⁶¹Zn in the p3/2–f5/2–p1/2 shell model with a surface delta force, spin 5/2

⁶¹Zn is modelled as two protons and three neutrons outside an inert ⁵⁶Ni core, in the finite basis of the orbits 1p3/2, 0f5/2 and 1p1/2 at ε = 0, 0.8 and 1.1 MeV. They interact only through the surface delta force −4πA δ(Ω₁₂), with all radial integrals set to 1 and A = 0.4 MeV for pairs of isospin 0 and 0.25 MeV for isospin 1. Bound E, the lowest of the 400 levels with spin I = 5/2.

Bounds are rounded outwards (lower ones down, upper ones up). Gaps come from the printed numbers, and each set of other percentages is rounded to sum to 100%, counting any unlisted rest.

Diagonal elements of the interaction V, in MeV:
p3/2–p3/2, J = 0…3: −0.50, −0.48, −0.10, −0.48
p3/2–f5/2, J = 1…4: −1.44, −0.57, −0.30, −0.57 (T = 0) and 0, −0.09, 0, −0.29 (T = 1)
p3/2–p1/2, J = 1, 2: −0.80, −0.48 (T = 0) and 0, −0.20 (T = 1)
f5/2–f5/2, J = 0…5: −0.75, −0.65, −0.17, −0.37, −0.07, −0.57
f5/2–p1/2, J = 2, 3: −0.32, −0.80 (T = 0) and −0.30, 0 (T = 1)
p1/2–p1/2, J = 0, 1: −0.25, −0.40
Between J = 0 pairs in p3/2, f5/2, p1/2, V ≈ [−0.50, −0.61, −0.35; −0.61, −0.75, −0.43; −0.35, −0.43, −0.25].

Average over all determinants of protons (p3/2)², neutrons (p3/2)³. Pair counts times means of the unrounded V, isospin 0 then 1, are 3.75·(−0.480) + 6.25·(−0.167) for p3/2–p3/2. With Σε = 0, this centroid, taken without regard to spin, is −2.84.

H is the sum over 10 pairs of V + (ε₁ + ε₂)/4, whose lowest eigenvalues, with their (J, T), are at least −2.119 (1, 0), −1.241 (0, 1), −1.173 (1, 0) and −1.089 (2, 0). So E ≥ 10·(−2.119) ≥ −21.19. By Sasaki's bound one pair state holds at most (5 − 1)/2 = 2 pairs, so filling the multiplets gives E ≥ 6·(−2.119) + 4·(−1.241) ≥ −17.68.

Minimizing ⟨H⟩ over two-body density matrices that obey necessary conditions gives a lower bound. Coupled to good angular momentum, the matrix has 63 entries, with ⟨I²⟩ = 35/4 (which fixes the spin only on average) and ⟨T²⟩ ≥ 3/4. D, Q and G require ⟨O†O⟩ ≥ 0 for O = aa, a†a† and a†a, and T1 and T2 require ⟨O†O + OO†⟩ ≥ 0 for a†a†a† and a†a†a, in blocks labelled by the rank and isospin of O. Where a row's optimum clearly violates a block not yet imposed, one is named.
conditions | blocks, largest size | E ≥ | gap | violated eigenvalue | time
D | 10, 5 | −11.00 | 198% | G(2, 0): −0.32 | 30 ms
DQ | 20, 5 | −11.00 | 198% | G(2, 0): −0.32 | 50 ms
DG | 22, 8 | −7.83 | 82% | T2(1/2, 1/2): −0.093 | 70 ms
DQG | 32, 8 | −7.83 | 82% | T2(1/2, 1/2): −0.093 | 80 ms
+T1 | 45, 22 | −7.83 | 82% | T2(1/2, 1/2): −0.093 | 0.2 s
+T2 | 60, 66 | −6.96 | 50% | – | 1 s
From above, diagonalization (1,395 states, 60 ms) gives −5.58. So −6.96 ≤ E ≤ −5.58 MeV, with the lower bound from the +T2 row, whose own certificate isn't printed. Gaps to that upper bound are shares of 2.74 MeV, the trial state's gain below the centroid.

In the trial state, the DQG certificate's squares make up its gap of 2.25 MeV (G 77%, D 23%). Of its 12 G blocks, these matter most. Listed, from unrounded values, are the lowest eigenvalue at the DQ optimum, the MeV lost if the block is dropped, its squares' value in the trial state, and the main transitions in its leading square.
block | eigenvalue | loss | value | transitions
(1, 0) | −0.24 | 0.98 | 0.18 | 46% f5/2→p3/2, 21% p3/2→p3/2, 16% p1/2→p1/2
(2, 1) | −0.13 | 0.26 | 0.53 | 29% f5/2→f5/2, 17% f5/2→p3/2, 17% f5/2→p1/2
(3, 0) | −0.22 | 0.16 | 0.36 | 45% f5/2→p3/2, 35% f5/2→f5/2, 12% p3/2→p3/2
(1, 1) | −0.06 | 0.12 | 0.49 | 32% f5/2→p3/2, 23% p1/2→p1/2, 21% f5/2→f5/2
(2, 0) | −0.32 | 0.043 | 0.14 | 34% f5/2→p1/2, 27% p1/2→p3/2, 24% p1/2→f5/2

The orbits' occupations (uncertified), and the number of pairs in the fullest J = 0 isotriplet:
optimum | p3/2 | f5/2 | p1/2 | pairs
DQ | 2.24 | 2.21 | 0.54 | 1.73
DQG | 2.13 | 2.11 | 0.76 | 0.72
+T1 | 2.13 | 2.11 | 0.76 | 0.72
+T2 | 2.51 | 1.87 | 0.62 | 1.02
diagonalization | 2.38 | 1.96 | 0.66 | 1.00

With ⟨H⟩ ≤ −5.58 added, the last rung proves that the lowest state has, on average, 0.84 to 4.19 nucleons in p3/2, 0.46 to 3.57 in f5/2 and 0.00 to 2.02 in p1/2. So p3/2 holds at least 0.81 fewer than the 5 of simple filling.